Ground state of 15 particles with the inverse-cube repulsion 1/r³ on a sphere under gravity

15 identical classical particles lie on the sphere ρ² + z² = 1, each with the energy U = (1 + z) (ρ is the distance from the z axis). Each of the 105 pairs adds v = 1/r³, with r the straight-line distance. Enclose the lowest energy E₀ over all configurations.

Bounds are rounded outwards (lower ones down, upper ones up). Gaps come from the printed bounds.

The tangent in r² at r = 1.46 gives v ≥ 0.8033 − 0.22612r² (rounded outwards). All points lie in a ball of squared radius 1, so Σ_pairs r² ≤ 225, while U ≥ 0, and E₀ ≥ 33.4.

The best of 600 numerical descents (point group C2), with its particles grouped by place on the meridian, and with distances and energies from the unrounded positions:
particles | ρ | z | azimuths φ (°) | nearest r | ΣU | Σv within
2 | 0.434 | 0.901 | 107 287 | 0.869 | 3.80 | 1.53
6 | 0.9 to 0.98 | 0.18 to 0.44 | 0 62 121 180 242 301 | 0.89 to 0.95 | 7.88 | 8.54
6 | 0.82 to 0.91 | −0.57 to −0.42 | 28 87 152 208 267 332 | 0.83 to 0.86 | 2.89 | 11.93
1 | 0 | −1 | – | 0.922 | 0 | 0
Pairs between rows add 9.55 (1 with 2), 2.52 (1 with 3), 0.27 (1 with 4), 18.86 (2 with 3), 1.43 (2 with 4), 6.56 (3 with 4). The total, verified and rounded up, gives E₀ ≤ 75.76.

Let K(x, x′) = Σ_m K_m(s, s′) cos m(φ − φ′), s being the place on the meridian. If each K_m is a positive semidefinite form in a few functions of s, then Σ_ij K, with i = j included, is a sum of squares. Subtracting it and sharing the one-body terms among the pairs gives E₀ ≥ 105 min [v − 2K(x, x′) + W(x) + W(x′)] with W = [U − K(x, x)]/14. With functions adapted to the trial configuration above, a semidefinite program picks K at sampled positions, and the minimum is then bounded rigorously on small cells that cover all positions. Its dual, the relaxed optimum, is a pair distribution that no configuration need have. The table gives its (uncertified) particle count and mean z in zones cut midway between the rows above. Gaps are relative to 15a|v′(a)| = 68.6, with a = 0.869 the median nearest distance.
functions for m = 0, 1, … | relaxed optimum | lower bound | gap | seconds
4 2 1 | 1.15 at 0.89, 6.25 at 0.36, 7.03 at −0.57, 0.57 at −0.96 | 58.8 | 25% | 6.3
6 3 2 1 | 2.27 at 0.81, 5.17 at 0.24, 6.6 at −0.47, 0.96 at −0.95 | 68.07 | 11% | 6.0
7 5 4 3 2 1 | 1.72 at 0.86, 6.82 at 0.27, 6.04 at −0.57, 0.42 at −0.96 | 74.66 | 1.6% | 7.6
10 8 7 5 4 3 3 2 | 1.9 at 0.86, 6.08 at 0.31, 6.08 at −0.5, 0.94 at −0.93 | 74.90 | 1.3% | 7.4
13 11 10 9 7 6 5 5 4 3 2 | 2 at 0.86, 6.09 at 0.29, 5.95 at −0.5, 0.96 at −0.94 | 75.04 | 1.0% | 8.8

Of the best kernel's gap of 0.72 (with shares from unrounded values), 32% is the trial's Σ_ij K, led by m = 2 (17%), m = 0 (8%) and m = 4 (6%). Passing from sampled positions to whole cells loses 7%, and the rest is pairs above the minimum.

The number n of particles with z > cos(27π/32) ≈ −0.882 is 14 in the trial and 14.01 in the best kernel's relaxed optimum. Adding up the table's zones by their means would give 14.04, but the cut runs through a zone. Once n is fixed, pairs with two, one or no particles there can have separate minima. For n = 14 a new kernel gives 91 × 0.71478 + 14 × 0.71475 ≥ 75.05. One more kernel is made for n = 0 to 13 together and one for n = 15 (31 s in all), and each n takes the best bound from any kernel, the earlier ones included:
n | E, at least
0 to 1 | 75.29
2 | 75.28
3 | 75.27
4 | 75.26
5 | 75.24
6 | 75.23
7 | 75.21
8 | 75.19
9 | 75.16
10 | 75.14
11 | 75.11
12 | 75.08
13 to 15 | 75.05
No value of n is ruled out. In all, 75.05 ≤ E₀ ≤ 75.76, a gap of 1.0% against the tangent's 62%.